# Completing a square for each off-diagonal term: one C–C σ bond and one lone pair of ethanethiol

Ethanethiol (C₂H₆S, SMILES CCS, with its heavy atoms numbered from the left). Bond lengths in Å: C1–C2 1.52. We keep 4 electrons in 3 atom-centred combinations of RHF/cc-pVDZ orbitals, and freeze the other 30. They are 1 = sp(C1→C2), 2 = sp(C2→C1), 3 = p(S). Only the repulsion integrals that round to at least 10 millihartree in size are kept, and the mean field of the others is included in h.

H = Σ h_pq E_pq + ½ Σ (pq|rs) (E_pq E_rs − δ_qr E_ps), where E_pq = a†_p↑ a_q↑ + a†_p↓ a_q↓. It is defined by these rounded integrals, in units of 5 millihartree, with h_pq = h_qp and (pq|rs) = (qp|rs) = (rs|pq). Any others are zero.
h11 = −270, h22 = −297, h33 = −256, h12 = −94, h13 = 1, h23 = −10
(11|11) = 158, (11|22) = 99, (11|33) = 40, (22|22) = 160, (22|33) = 50, (33|33) = 93
(12|12) = 3
(11|12) = 4, (22|12) = 4, (22|23) = −3

Proved bounds are rounded outwards, the gaps between them come from the printed numbers, and a number after “at most” is rounded up. Means, estimates and other approximate numbers below are rounded one at a time, so a list of them can miss its exact total in the last digit, and one that shows as zero may just be small. The bounds and gains that are used to compare choices come from unrounded coefficients, so a proof with rounded ones can differ from them. Choices that are combined are tuned again together, so their gains do not simply add.

The aim is to bound the lowest energy E with two up and two down electrons from below, by using the Cauchy–Schwarz inequality to trade every term that moves electrons for terms that only count them.

## A trial state

H is small enough to diagonalize numerically, so we use the ground state and its energy to choose a short trial state, allowing up to nine configurations and 30 determinants in all. For an upper bound, mix these configurations, where |↑↓2⟩ means a†_1↑ a†_2↓ a†_3↑ a†_3↓ acting on the vacuum, and so on:
φ1 = |↑↓2⟩ − |↓↑2⟩
φ2 = |022⟩
φ3 = |202⟩
φ4 = |↑2↓⟩ − |↓2↑⟩
φ5 = |2↑↓⟩ − |2↓↑⟩
The determinant |↑↓2⟩ has the energy −270 − 297 − 2·256 + 93 + 99 + 2·40 + 2·50 = −707. By the Slater–Condon rules, the lower triangle of ⟨φi|H + 707|φj⟩ is
φ1: 6
φ2: −180, 54
φ3: −180, 3, 66
φ4: 26, 2, 0, 164
φ5: −2, 0, −20, 172, 194
Take ψ = 50 φ1 + 43 φ2 + 41 φ3 − 4 φ4 + 3 φ5. Then ⟨ψ|H + 707|ψ⟩ = −1291996 and ⟨ψ|ψ⟩ = 8580, so E ≤ −707 − 1291996/8580 ≤ −857.58.

## The terms to pay for

Write a1 = a_1↑ and b1 = a_1↓, x1 = a1†a1 and y1 = b1†b1 for their occupations, x1′ = 1 − x1, and so on. Let D be the part of H that is diagonal in these occupations. The ground state can be taken even or odd under reversing all spins. Then a term and its mirror image have the same mean, so we add their coefficients, and we average over each determinant and its mirror image. Measured from −707, D has the values
|↑↓2⟩ 0, |022⟩ 54, |202⟩ 66, |↑2↓⟩ 82, |2↑↓⟩ 97, |220⟩ 281

The amplitude of a single hop can depend on the other occupations. Wherever the hop can act, we can rewrite it by using x + x′ = 1 and the fixed numbers of electrons: the x′ add up to 1 and the y′ add up to 1. We choose the form whose pieces will be cheapest, which usually means factors that are rarely 1 in ψ:
a2†a1: −188 + 8 y1 + 8 y2 becomes −180 y1′ − 172 y1 − 8 y2′
a3†a1: 2 becomes 2 y1′ + 2 y2′ + 2 y3′
a3†a2: −20 − 6 y2 becomes −26 y1′ − 20 y2′ − 26 y3′

The rest of H is then Σ t (X + X†), with these terms.

| term | X | t | 2t ⟨X⟩ in ψ |
| --- | --- | --- | --- |
| 1 | a1†b2†b1a2 | 3 | 1.75 |
| 2 | a2†b2†b1a1 | 3 | 1.23 |
| 3 | y1a2†a1 | −172 | −82.67 |
| 4 | y1′a2†a1 | −180 | −90.21 |
| 5 | y2′a2†a1 | −8 | −3.82 |
| 6 | y1′a3†a1 | 2 | −0.08 |
| 7 | y2′a3†a1 | 2 | −0.07 |
| 8 | y3′a3†a1 | 2 | 0.00 |
| 9 | y1′a3†a2 | −26 | −1.21 |
| 10 | y2′a3†a2 | −20 | −0.57 |
| 11 | y3′a3†a2 | −26 | 0.00 |

## Choosing how to factor each term

If X = ±A†B, and α and β are positive with αβ ≥ t², then
α A†A + β B†B + t (X + X†) = (αA ± tB)†(αA ± tB)/α + (β − t²/α) B†B ≥ 0.
So the term can be traded for −α A†A − β B†B, which is diagonal. In a state where these two have the means p and q, the best ratio is α/β = q/p, and the trade costs 2|t| √(pq). We want the factoring with the smallest pq, among those with at most two fermion operators in each factor. To estimate p and q, use ψ, adding 0.001 to the probability of every determinant, without normalizing again, so that none is free.

Term 1, a1†b2†b1a2:
(b2a1)†(b1a2): ⟨x1y2⟩ ≈ 0.298 and ⟨x2y1⟩ ≈ 0.298, which costs about 1.79
−(b1†a1)†(b2†a2): ⟨x1y1′⟩ ≈ 0.295 and ⟨x2y2′⟩ ≈ 0.294, which costs about 1.77
(a2†a1)†(b2†b1): ⟨x1x2′⟩ ≈ 0.491 and ⟨y1y2′⟩ ≈ 0.491, which costs about 2.95
(b1†b2)†(a1†a2): ⟨y1′y2⟩ ≈ 0.512 and ⟨x1′x2⟩ ≈ 0.512, which costs about 3.07
−(a2†b2)†(a1†b1): ⟨x2′y2⟩ ≈ 0.294 and ⟨x1′y1⟩ ≈ 0.295, which costs about 1.77
(a2†b1†)†(a1†b2†): ⟨x2′y1′⟩ ≈ 0.292 and ⟨x1′y2′⟩ ≈ 0.292, which costs about 1.75
Take (a2†b1†)†(a1†b2†).

Term 3, y1a2†a1:
(b1a2)†(b1a1): ⟨x2y1⟩ ≈ 0.2983 and ⟨x1y1⟩ ≈ 0.2020, which costs about 84.44
−(a1†b1)†(a2†b1): ⟨x1′y1⟩ ≈ 0.2952 and ⟨x2′y1⟩ ≈ 0.1990, which costs about 83.38
(y1)†(a2†a1): ⟨y1⟩ ≈ 0.4973 and ⟨x1x2′⟩ ≈ 0.4913, which costs about 170.04
(a1†a2)†(y1): ⟨x1′x2⟩ ≈ 0.512 and ⟨y1⟩ ≈ 0.497, which costs about 173.53
Take −(a1†b1)†(a2†b1).

Term 4, y1′a2†a1:
(b1†a2)†(b1†a1): ⟨x2y1′⟩ ≈ 0.2194 and ⟨x1y1′⟩ ≈ 0.2952, which costs about 91.62
−(a1†b1†)†(a2†b1†): ⟨x1′y1′⟩ ≈ 0.21650 and ⟨x2′y1′⟩ ≈ 0.29238, which costs about 90.57
(y1′)†(a2†a1): ⟨y1′⟩ ≈ 0.51174 and ⟨x1x2′⟩ ≈ 0.49134, which costs about 180.52
(a1†a2)†(y1′): ⟨x1′x2⟩ ≈ 0.51174 and ⟨y1′⟩ ≈ 0.51174, which costs about 184.23
Take −(a1†b1†)†(a2†b1†).

Term 9, y1′a3†a2:
(b1†a3)†(b1†a2): ⟨x3y1′⟩ ≈ 0.50888 and ⟨x2y1′⟩ ≈ 0.21937, which costs about 17.37
−(a2†b1†)†(a3†b1†): ⟨x2′y1′⟩ ≈ 0.29238 and ⟨x3′y1′⟩ ≈ 0.00286, which costs about 1.50
(y1′)†(a3†a2): ⟨y1′⟩ ≈ 0.5117 and ⟨x2x3′⟩ ≈ 0.0059, which costs about 2.86
(a2†a3)†(y1′): ⟨x2′x3⟩ ≈ 0.491 and ⟨y1′⟩ ≈ 0.512, which costs about 26.07
Take −(a2†b1†)†(a3†b1†).

Term 10, y2′a3†a2:
(b2†a3)†(b2†a2): ⟨x3y2′⟩ ≈ 0.4893 and ⟨x2y2′⟩ ≈ 0.2944, which costs about 15.18
−(a2†b2†)†(a3†b2†): ⟨x2′y2′⟩ ≈ 0.19692 and ⟨x3′y2′⟩ ≈ 0.00205, which costs about 0.80
(y2′)†(a3†a2): ⟨y2′⟩ ≈ 0.49134 and ⟨x2x3′⟩ ≈ 0.00591, which costs about 2.16
(a2†a3)†(y2′): ⟨x2′x3⟩ ≈ 0.4913 and ⟨y2′⟩ ≈ 0.4913, which costs about 19.65
Take −(a2†b2†)†(a3†b2†).

## Balancing the squares

Factor the other terms by the same rule. The bound will be the lowest value of what is left of D, so no determinant may be lowered too far. Each proof is tuned with a small margin for rounding and a slight preference for small α and β, which can lower its bound a little. With the ratios that suit ψ, |202⟩ would be left at about −158.5. Shifting the ratios numerically, to make the lowest value as high as possible, gives these.

| term | t | X | α A†A | β B†B | slack in ψ |
| --- | --- | --- | --- | --- | --- |
| 1 | 3 | (a2†b1†)†(a1†b2†) | 3 x2′y1′ | 3 x1′y2′ | 3.50 |
| 2 | 3 | (a1†b1†)†(a2†b2†) | 2.87 x1′y1′ | 3.14 x2′y2′ | 2.47 |
| 3 | −172 | −(a1†b1)†(a2†b1) | 142.24 x1′y1 | 208 x2′y1 | 0.01 |
| 4 | −180 | −(a1†b1†)†(a2†b1†) | 207 x1′y1′ | 156.53 x2′y1′ | 0.01 |
| 5 | −8 | −(a1†b2†)†(a2†b2†) | 6.62 x1′y2′ | 9.67 x2′y2′ | 0.00 |
| 6 | 2 | −(a1†b1†)†(a3†b1†) | 0.2 x1′y1′ | 20 x3′y1′ | 0.00 |
| 7 | 2 | −(a1†b2†)†(a3†b2†) | 0.13 x1′y2′ | 31 x3′y2′ | 0.00 |
| 8 | 2 | −(a1†b3†)†(a3†b3†) | 0.45 x1′y3′ | 8.9 x3′y3′ | 0.00 |
| 9 | −26 | −(a2†b1†)†(a3†b1†) | 2.16 x2′y1′ | 313 x3′y1′ | 0.00 |
| 10 | −20 | −(a2†b2†)†(a3†b2†) | 1.55 x2′y2′ | 259 x3′y2′ | 0.00 |
| 11 | −26 | −(a2†b3†)†(a3†b3†) | 7.6 x2′y3′ | 89 x3′y3′ | 0.01 |

What is left of D is
|↑↓2⟩ −156.84, |022⟩ −156.07, |202⟩ −156.36, |↑2↓⟩ −155.845, |2↑↓⟩ −155.8, |220⟩ 183.1
Its lowest value gives E ≥ −707 − 156.84 = −863.84. That is at most 6.26 below the upper bound. The slacks in the table account for 6.00, and determinants that are left above the lowest for 0.27. Rounding accounts for the remaining −0.01.

## Looking for better squares

No ratios can do much better with these squares, because they can't rule out a mixture of determinants with about these probabilities, each including its mirror image, in which the terms lower the energy by as much as the squares allow:
|↑↓2⟩ 0.579, |022⟩ 0.218, |202⟩ 0.198, |↑2↓⟩ 0.0040, |2↑↓⟩ 0.0022, |220⟩ 0.0000048
These are rounded, and any under 0.000001 are left out, so they may not add up to exactly 1.

A new square can help only if it rules that mixture out.
- Another factoring can help only if its pq is smaller for the mixture.
- Putting 1 = a†a + aa† between A† and B, for any spin orbital, gives factors with one more fermion operator, which lower fewer determinants.
- A square of two products lets its term lower the energy, whatever its sign in ψ. If the term doesn't really lower the energy, add a third product that cancels the other two on ψ. Its cross terms change other terms' coefficients.

For each term, we scan all the other factorings, and all the ways to insert 1 just once in its present factoring, to find which cost least for the mixture. We also scan the terms' factors for a third product that cancels well. The candidates are the most promising few of each kind, judged by their costs and by the terms' signs in ψ.

With the best unrounded ratios, the squares so far give about −863.56. Here are the candidates that the scan picks, with costs from the unrounded probabilities, and each with the rise from that when all the ratios are balanced again (computed, not proved).
1. Square a2†b1† + a1†b2† + 2.3 a1†b1† for term 1. That term's full cost for the mixture is 1.74, and it contributes 1.75 in ψ. Rise: 3.45.
2. Factor some of term 2 as −(b1†a2)†(b2†a1). Its cost for the mixture goes from 1.24 to 1.25. Rise: 0.00.
3. Insert y2 + y2′ in term 3, for −(a1†b2b1)†(a2†b2b1) − (a1†b2†b1)†(a2†b2†b1). Its cost for the mixture goes from 82.76 to 82.76. Rise: 0.01.
4. Square a1†b1 + a2†b1 + 0.18 a2†b2 for term 3. That term's full cost for the mixture is 82.76, and it contributes −82.67 in ψ. Rise: 0.00.
5. Square a1†b1† + a2†b1† − 0.14 a1†b2† for term 4. That term's full cost for the mixture is 90.33, and it contributes −90.21 in ψ. Rise: 0.00.
6. Factor some of term 8 as (b3†a3)†(b3†a1). Its cost for the mixture goes from 0.00 to 0.01. Rise: 0.00.
We add them in turn, largest rise first, and keep up to four that each gain more than 0.03 plus 6% of the gap to the upper bound, both alone and on top of those already kept. If together they close less than 15% of that gap, we keep none.
Take candidate 1, for a bound of about −860.11.

What can't be ruled out now is a mixture of determinants with about these probabilities, each including its mirror image, in which the terms lower the energy by as much as the squares allow:
|↑↓2⟩ 0.570, |022⟩ 0.222, |202⟩ 0.201, |↑2↓⟩ 0.0041, |2↑↓⟩ 0.0023, |220⟩ 0.0000051
These are rounded, and any under 0.000001 are left out, so they may not add up to exactly 1.

With the best unrounded ratios, the squares so far give about −860.11. Here are the candidates that the scan picks, with costs from the unrounded probabilities, and each with the rise from that when all the ratios are balanced again (computed, not proved).
1. Factor some of term 2 as −(b1†a2)†(b2†a1). Its cost for the mixture goes from 1.27 to 1.28. Rise: 0.00.
2. Insert y2 + y2′ in term 3, for −(a1†b2b1)†(a2†b2b1) − (a1†b2†b1)†(a2†b2†b1). Its cost for the mixture goes from 82.91 to 82.90. Rise: 0.00.
3. Square a1†b1 + a2†b1 + 0.18 a2†b2 for term 3. That term's full cost for the mixture is 82.91, and it contributes −82.67 in ψ. Rise: 0.00.
4. Square a1†b1† + a2†b1† − 0.14 a1†b2† for term 4. That term's full cost for the mixture is 90.62, and it contributes −90.21 in ψ. Rise: 0.00.
5. Square a1†b2† + a2†b2† + 0.21 a1†b1† for term 5. That term's full cost for the mixture is 3.83, and it contributes −3.82 in ψ. Rise: 1.41.
6. Factor some of term 8 as (b3†a3)†(b3†a1). Its cost for the mixture goes from 0.00 to 0.01. Rise: 0.00.
Take candidate 5, for a bound of about −858.70.

We allow only two rounds, so we stop here.

## The improved proof

With |A|² = A†A, subtract
29.4|a2†b1† + a1†b2† + 2.3 a1†b1†|², which takes 29.4 x2′y1′ + 29.4 x1′y2′ + 155.526 x1′y1′ from D
8|a1†b2† + a2†b2† + 0.21 a1†b1†|², which takes 8 x1′y2′ + 8 x2′y2′ + 0.3528 x1′y1′ from D
That leaves t = −26.4 for term 1, t = 1.32 for term 2, t = −43.08 for term 4 and t = 0 for term 5.

| term | t | X | α A†A | β B†B | slack in ψ |
| --- | --- | --- | --- | --- | --- |
| 1 | −26.4 | (a2†b1†)†(a1†b2†) | 26.4 x2′y1′ | 26.4 x1′y2′ | 0.00 |
| 2 | 1.32 | (a1†b1†)†(a2†b2†) | 1.25 x1′y1′ | 1.4 x2′y2′ | 1.09 |
| 3 | −172 | −(a1†b1)†(a2†b1) | 143.62 x1′y1 | 206 x2′y1 | 0.02 |
| 4 | −43.08 | −(a1†b1†)†(a2†b1†) | 48.3 x1′y1′ | 38.43 x2′y1′ | 0.02 |
| 6 | 2 | −(a1†b1†)†(a3†b1†) | 0.2 x1′y1′ | 20 x3′y1′ | 0.00 |
| 7 | 2 | −(a1†b2†)†(a3†b2†) | 0.14 x1′y2′ | 30 x3′y2′ | 0.00 |
| 8 | 2 | −(a1†b3†)†(a3†b3†) | 0.44 x1′y3′ | 9.1 x3′y3′ | 0.00 |
| 9 | −26 | −(a2†b1†)†(a3†b1†) | 2.24 x2′y1′ | 302 x3′y1′ | 0.00 |
| 10 | −20 | −(a2†b2†)†(a3†b2†) | 1.59 x2′y2′ | 252 x3′y2′ | 0.00 |
| 11 | −26 | −(a2†b3†)†(a3†b3†) | 7.39 x2′y3′ | 91.5 x3′y3′ | 0.01 |

What is left of D is
|↑↓2⟩ −152.015, |022⟩ −151.6288, |202⟩ −150.99, |↑2↓⟩ −151.03, |2↑↓⟩ −150.695, |220⟩ 180.4
Its lowest value gives E ≥ −707 − 152.015 = −859.015. That is at most 1.44 below the upper bound. The slacks in the table account for 1.14, the squares of three products for 0.00, and determinants that are left above the lowest for 0.29. Rounding accounts for the remaining 0.01.

## Result

So, rounding outwards, −859.02 ≤ E ≤ −857.58 is proved for this Hamiltonian. The window is 1.44 wide (about 7.2 millihartree), against the 150.58 by which the upper bound lies below the lowest determinant. Diagonalizing in floating point gives E ≈ −857.60, which isn't part of the proof.

# The same method for one C–C σ bond and one lone pair of ethanethiol with its C1–C2 bond stretched to 1.75 Å

Ethanethiol (C₂H₆S, SMILES CCS, with its heavy atoms numbered from the left), with its C1–C2 bond stretched from 1.52 to 1.75 Å. We keep 4 electrons in 3 atom-centred combinations of RHF/cc-pVDZ orbitals, and freeze the other 30. They are 1 = sp(C1→C2), 2 = sp(C2→C1), 3 = p(S). Only the repulsion integrals that round to at least 10 millihartree in size are kept, and the mean field of the others is included in h.

H = Σ h_pq E_pq + ½ Σ (pq|rs) (E_pq E_rs − δ_qr E_ps), where E_pq = a†_p↑ a_q↑ + a†_p↓ a_q↓. It is defined by these rounded integrals, in units of 5 millihartree, with h_pq = h_qp and (pq|rs) = (qp|rs) = (rs|pq). Any others are zero.
h11 = −251, h22 = −283, h33 = −254, h12 = −63, h13 = 1, h23 = −11
(11|11) = 146, (11|22) = 86, (11|33) = 38, (22|22) = 149, (22|33) = 50, (33|33) = 94
(12|12) = 3
(11|12) = 2, (22|12) = 2, (22|23) = −2

The aim is to bound the lowest energy E with two up and two down electrons from below, by using the Cauchy–Schwarz inequality to trade every term that moves electrons for terms that only count them.

## A trial state

H is small enough to diagonalize numerically, so we use the ground state and its energy to choose a short trial state, allowing up to nine configurations and 30 determinants in all. For an upper bound, mix these configurations, where |↑↓2⟩ means a†_1↑ a†_2↓ a†_3↑ a†_3↓ acting on the vacuum, and so on:
φ1 = |↑↓2⟩ − |↓↑2⟩
φ2 = |022⟩
φ3 = |202⟩
φ4 = |↑2↓⟩ − |↓2↑⟩
φ5 = |2↑↓⟩ − |2↓↑⟩
The determinant |↑↓2⟩ has the energy −251 − 283 − 2·254 + 94 + 86 + 2·38 + 2·50 = −686. By the Slater–Condon rules, the lower triangle of ⟨φi|H + 686|φj⟩ is
φ1: 6
φ2: −122, 55
φ3: −122, 3, 68
φ4: 26, 2, 0, 142
φ5: −2, 0, −22, 118, 176
Take ψ = 50 φ1 + 40 φ2 + 38 φ3 − 6 φ4 + 4 φ5. Then ⟨ψ|H + 686|ψ⟩ = −763072 and ⟨ψ|ψ⟩ = 8148, so E ≤ −686 − 763072/8148 ≤ −779.65.

## The terms to pay for

The ground state can be taken even or odd under reversing all spins. Then a term and its mirror image have the same mean, so we add their coefficients, and we average over each determinant and its mirror image. Measured from −686, D has the values
|↑↓2⟩ 0, |022⟩ 55, |202⟩ 68, |↑2↓⟩ 71, |2↑↓⟩ 88, |220⟩ 251

The amplitude of a single hop can depend on the other occupations. Wherever the hop can act, we can rewrite it by using x + x′ = 1 and the fixed numbers of electrons: the x′ add up to 1 and the y′ add up to 1. We choose the form whose pieces will be cheapest, which usually means factors that are rarely 1 in ψ:
a2†a1: −126 + 4 y1 + 4 y2 becomes −122 y1′ − 118 y1 − 4 y2′
a3†a1: 2 becomes 2 y1′ + 2 y2′ + 2 y3′
a3†a2: −22 − 4 y2 becomes −26 y1′ − 22 y2′ − 26 y3′

The rest of H is then Σ t (X + X†), with these terms.

| term | X | t | 2t ⟨X⟩ in ψ |
| --- | --- | --- | --- |
| 1 | a1†b2†b1a2 | 3 | 1.84 |
| 2 | a2†b2†b1a1 | 3 | 1.12 |
| 3 | y1a2†a1 | −118 | −55.73 |
| 4 | y1′a2†a1 | −122 | −59.89 |
| 5 | y2′a2†a1 | −4 | −1.87 |
| 6 | y1′a3†a1 | 2 | −0.12 |
| 7 | y2′a3†a1 | 2 | −0.10 |
| 8 | y3′a3†a1 | 2 | 0.00 |
| 9 | y1′a3†a2 | −26 | −1.91 |
| 10 | y2′a3†a2 | −22 | −0.82 |
| 11 | y3′a3†a2 | −26 | 0.00 |

## Choosing how to factor each term

Term 1, a1†b2†b1a2:
(b2a1)†(b1a2): ⟨x1y2⟩ ≈ 0.317 and ⟨x2y1⟩ ≈ 0.317, which costs about 1.90
−(b1†a1)†(b2†a2): ⟨x1y1′⟩ ≈ 0.313 and ⟨x2y2′⟩ ≈ 0.311, which costs about 1.87
(a2†a1)†(b2†b1): ⟨x1x2′⟩ ≈ 0.489 and ⟨y1y2′⟩ ≈ 0.489, which costs about 2.93
(b1†b2)†(a1†a2): ⟨y1′y2⟩ ≈ 0.5106 and ⟨x1′x2⟩ ≈ 0.5106, which costs about 3.06
−(a2†b2)†(a1†b1): ⟨x2′y2⟩ ≈ 0.311 and ⟨x1′y1⟩ ≈ 0.313, which costs about 1.87
(a2†b1†)†(a1†b2†): ⟨x2′y1′⟩ ≈ 0.308 and ⟨x1′y2′⟩ ≈ 0.308, which costs about 1.85
Take (a2†b1†)†(a1†b2†).

Term 3, y1a2†a1:
(b1a2)†(b1a1): ⟨x2y1⟩ ≈ 0.31721 and ⟨x1y1⟩ ≈ 0.18515, which costs about 57.19
−(a1†b1)†(a2†b1): ⟨x1′y1⟩ ≈ 0.3132 and ⟨x2′y1⟩ ≈ 0.1812, which costs about 56.22
(y1)†(a2†a1): ⟨y1⟩ ≈ 0.4984 and ⟨x1x2′⟩ ≈ 0.4890, which costs about 116.51
(a1†a2)†(y1): ⟨x1′x2⟩ ≈ 0.511 and ⟨y1⟩ ≈ 0.498, which costs about 119.05
Take −(a1†b1)†(a2†b1).

Term 4, y1′a2†a1:
(b1†a2)†(b1†a1): ⟨x2y1′⟩ ≈ 0.203 and ⟨x1y1′⟩ ≈ 0.313, which costs about 61.50
−(a1†b1†)†(a2†b1†): ⟨x1′y1′⟩ ≈ 0.1974 and ⟨x2′y1′⟩ ≈ 0.3078, which costs about 60.14
(y1′)†(a2†a1): ⟨y1′⟩ ≈ 0.5106 and ⟨x1x2′⟩ ≈ 0.4890, which costs about 121.92
(a1†a2)†(y1′): ⟨x1′x2⟩ ≈ 0.5106 and ⟨y1′⟩ ≈ 0.5106, which costs about 124.59
Take −(a1†b1†)†(a2†b1†).

Term 9, y1′a3†a2:
(b1†a3)†(b1†a2): ⟨x3y1′⟩ ≈ 0.5052 and ⟨x2y1′⟩ ≈ 0.2028, which costs about 16.64
−(a2†b1†)†(a3†b1†): ⟨x2′y1′⟩ ≈ 0.3078 and ⟨x3′y1′⟩ ≈ 0.0054, which costs about 2.12
(y1′)†(a3†a2): ⟨y1′⟩ ≈ 0.5106 and ⟨x2x3′⟩ ≈ 0.0094, which costs about 3.60
(a2†a3)†(y1′): ⟨x2′x3⟩ ≈ 0.4890 and ⟨y1′⟩ ≈ 0.5106, which costs about 25.98
Take −(a2†b1†)†(a3†b1†).

Term 10, y2′a3†a2:
(b2†a3)†(b2†a2): ⟨x3y2′⟩ ≈ 0.4860 and ⟨x2y2′⟩ ≈ 0.3108, which costs about 17.10
−(a2†b2†)†(a3†b2†): ⟨x2′y2′⟩ ≈ 0.17822 and ⟨x3′y2′⟩ ≈ 0.00296, which costs about 1.01
(y2′)†(a3†a2): ⟨y2′⟩ ≈ 0.4890 and ⟨x2x3′⟩ ≈ 0.0094, which costs about 2.98
(a2†a3)†(y2′): ⟨x2′x3⟩ ≈ 0.489 and ⟨y2′⟩ ≈ 0.489, which costs about 21.52
Take −(a2†b2†)†(a3†b2†).

## Balancing the squares

Factor the other terms by the same rule. With the ratios that suit ψ, |022⟩ would be left at about −100.5. Shifting the ratios numerically, to make the lowest value as high as possible, gives these.

| term | t | X | α A†A | β B†B | slack in ψ |
| --- | --- | --- | --- | --- | --- |
| 1 | 3 | (a2†b1†)†(a1†b2†) | 3 x2′y1′ | 3 x1′y2′ | 3.68 |
| 2 | 3 | (a1†b1†)†(a2†b2†) | 2.82 x1′y1′ | 3.2 x2′y2′ | 2.24 |
| 3 | −118 | −(a1†b1)†(a2†b1) | 89.26 x1′y1 | 156 x2′y1 | 0.01 |
| 4 | −122 | −(a1†b1†)†(a2†b1†) | 151 x1′y1′ | 98.57 x2′y1′ | 0.00 |
| 5 | −4 | −(a1†b2†)†(a2†b2†) | 3.02 x1′y2′ | 5.3 x2′y2′ | 0.00 |
| 6 | 2 | −(a1†b1†)†(a3†b1†) | 0.29 x1′y1′ | 14 x3′y1′ | 0.00 |
| 7 | 2 | −(a1†b2†)†(a3†b2†) | 0.19 x1′y2′ | 22 x3′y2′ | 0.00 |
| 8 | 2 | −(a1†b3†)†(a3†b3†) | 0.34 x1′y3′ | 12 x3′y3′ | 0.00 |
| 9 | −26 | −(a2†b1†)†(a3†b1†) | 2.87 x2′y1′ | 236 x3′y1′ | 0.01 |
| 10 | −22 | −(a2†b2†)†(a3†b2†) | 2.55 x2′y2′ | 190 x3′y2′ | 0.00 |
| 11 | −26 | −(a2†b3†)†(a3†b3†) | 5.41 x2′y3′ | 125 x3′y3′ | 0.01 |

What is left of D is
|↑↓2⟩ −99.955, |022⟩ −99.11, |202⟩ −99.05, |↑2↓⟩ −98.8, |2↑↓⟩ −98.705, |220⟩ 114
Its lowest value gives E ≥ −686 − 99.955 = −785.955. That is at most 6.31 below the upper bound. The slacks in the table account for 5.95, and determinants that are left above the lowest for 0.34. Rounding accounts for the remaining 0.02.

## Looking for better squares

No ratios can do much better with these squares, because they can't rule out a mixture of determinants with about these probabilities, each including its mirror image, in which the terms lower the energy by as much as the squares allow:
|↑↓2⟩ 0.615, |022⟩ 0.199, |202⟩ 0.174, |↑2↓⟩ 0.0074, |2↑↓⟩ 0.0045, |220⟩ 0.000015
These are rounded, and any under 0.000001 are left out, so they may not add up to exactly 1.

With the best unrounded ratios, the squares so far give about −785.60. Here are the candidates that the scan picks, with costs from the unrounded probabilities, and each with the rise from that when all the ratios are balanced again (computed, not proved).
1. Square a2†b1† + a1†b2† + 2.5 a1†b1† for term 1. That term's full cost for the mixture is 1.84, and it contributes 1.84 in ψ. Rise: 3.65.
2. Factor some of term 2 as −(b1†a2)†(b2†a1). Its cost for the mixture goes from 1.12 to 1.14. Rise: 0.00.
3. Insert y2 + y2′ in term 3, for −(a1†b2b1)†(a2†b2b1) − (a1†b2†b1)†(a2†b2†b1). Its cost for the mixture goes from 55.31 to 55.30. Rise: 0.00.
4. Square a1†b1 + a2†b1 + 0.24 a2†b2 for term 3. That term's full cost for the mixture is 55.31, and it contributes −55.73 in ψ. Rise: 0.00.
5. Square a1†b1† + a2†b1† − 0.2 a1†b2† for term 4. That term's full cost for the mixture is 60.37, and it contributes −59.89 in ψ. Rise: 0.00.
6. Factor some of term 8 as (b3†a3)†(b3†a1). Its cost for the mixture goes from 0.00 to 0.01. Rise: 0.00.
Take candidate 1, for a bound of about −781.95.

What can't be ruled out now is a mixture of determinants with about these probabilities, each including its mirror image, in which the terms lower the energy by as much as the squares allow:
|↑↓2⟩ 0.602, |022⟩ 0.207, |202⟩ 0.179, |↑2↓⟩ 0.0078, |2↑↓⟩ 0.0048, |220⟩ 0.000016
These are rounded, and any under 0.000001 are left out, so they may not add up to exactly 1.

With the best unrounded ratios, the squares so far give about −781.95. Here are the candidates that the scan picks, with costs from the unrounded probabilities, and each with the rise from that when all the ratios are balanced again (computed, not proved).
1. Factor some of term 2 as −(b1†a2)†(b2†a1). Its cost for the mixture goes from 1.15 to 1.17. Rise: 0.00.
2. Square a1†b1† + a2†b2† + 1.6 a1†b2† for term 2. That term's full cost for the mixture is 1.15, and it contributes 1.12 in ψ. Rise: 1.90.
3. Insert y2 + y2′ in term 3, for −(a1†b2b1)†(a2†b2b1) − (a1†b2†b1)†(a2†b2†b1). Its cost for the mixture goes from 55.48 to 55.48. Rise: 0.00.
4. Square a1†b1 + a2†b1 + 0.24 a2†b2 for term 3. That term's full cost for the mixture is 55.48, and it contributes −55.73 in ψ. Rise: 0.00.
5. Square a1†b1† + a2†b1† − 0.2 a1†b2† for term 4. That term's full cost for the mixture is 60.84, and it contributes −59.89 in ψ. Rise: 0.00.
6. Factor some of term 8 as (b3†a3)†(b3†a1). Its cost for the mixture goes from 0.00 to 0.02. Rise: 0.00.
Take candidate 2, for a bound of about −780.05.

We allow only two rounds, so we stop here.

## The improved proof

With |A|² = A†A, subtract
12.5|a2†b1† + a1†b2† + 2.5 a1†b1†|², which takes 12.5 x2′y1′ + 12.5 x1′y2′ + 78.125 x1′y1′ from D
2.5|a1†b1† + a2†b2† + 1.6 a1†b2†|², which takes 2.5 x1′y1′ + 2.5 x2′y2′ + 6.4 x1′y2′ from D
That leaves t = −9.5 for term 1, t = 0.5 for term 2, t = −55.5 for term 4 and t = 0 for term 5.

| term | t | X | α A†A | β B†B | slack in ψ |
| --- | --- | --- | --- | --- | --- |
| 1 | −9.5 | (a2†b1†)†(a1†b2†) | 9.5 x2′y1′ | 9.5 x1′y2′ | 0.00 |
| 2 | 0.5 | (a1†b1†)†(a2†b2†) | 0.47 x1′y1′ | 0.54 x2′y2′ | 0.37 |
| 3 | −118 | −(a1†b1)†(a2†b1) | 89.26 x1′y1 | 156 x2′y1 | 0.01 |
| 4 | −55.5 | −(a1†b1†)†(a2†b1†) | 67.6 x1′y1′ | 45.57 x2′y1′ | 0.01 |
| 6 | 2 | −(a1†b1†)†(a3†b1†) | 0.29 x1′y1′ | 14 x3′y1′ | 0.00 |
| 7 | 2 | −(a1†b2†)†(a3†b2†) | 0.2 x1′y2′ | 21 x3′y2′ | 0.00 |
| 8 | 2 | −(a1†b3†)†(a3†b3†) | 0.34 x1′y3′ | 12 x3′y3′ | 0.00 |
| 9 | −26 | −(a2†b1†)†(a3†b1†) | 3 x2′y1′ | 226 x3′y1′ | 0.00 |
| 10 | −22 | −(a2†b2†)†(a3†b2†) | 2.69 x2′y2′ | 180 x3′y2′ | 0.01 |
| 11 | −26 | −(a2†b3†)†(a3†b3†) | 5.17 x2′y3′ | 131 x3′y3′ | 0.01 |

What is left of D is
|↑↓2⟩ −94.215, |022⟩ −93.985, |202⟩ −93.73, |↑2↓⟩ −93.8, |2↑↓⟩ −93.085, |220⟩ 108
Its lowest value gives E ≥ −686 − 94.215 = −780.215. That is at most 0.57 below the upper bound. The slacks in the table account for 0.41, the squares of three products for 0.00, and determinants that are left above the lowest for 0.14. Rounding accounts for the remaining 0.02.

## Result

So, rounding outwards, −780.22 ≤ E ≤ −779.65 is proved for this Hamiltonian. The window is 0.57 wide (about 2.8 millihartree), against the 93.65 by which the upper bound lies below the lowest determinant. Diagonalizing in floating point gives E ≈ −779.68, which isn't part of the proof.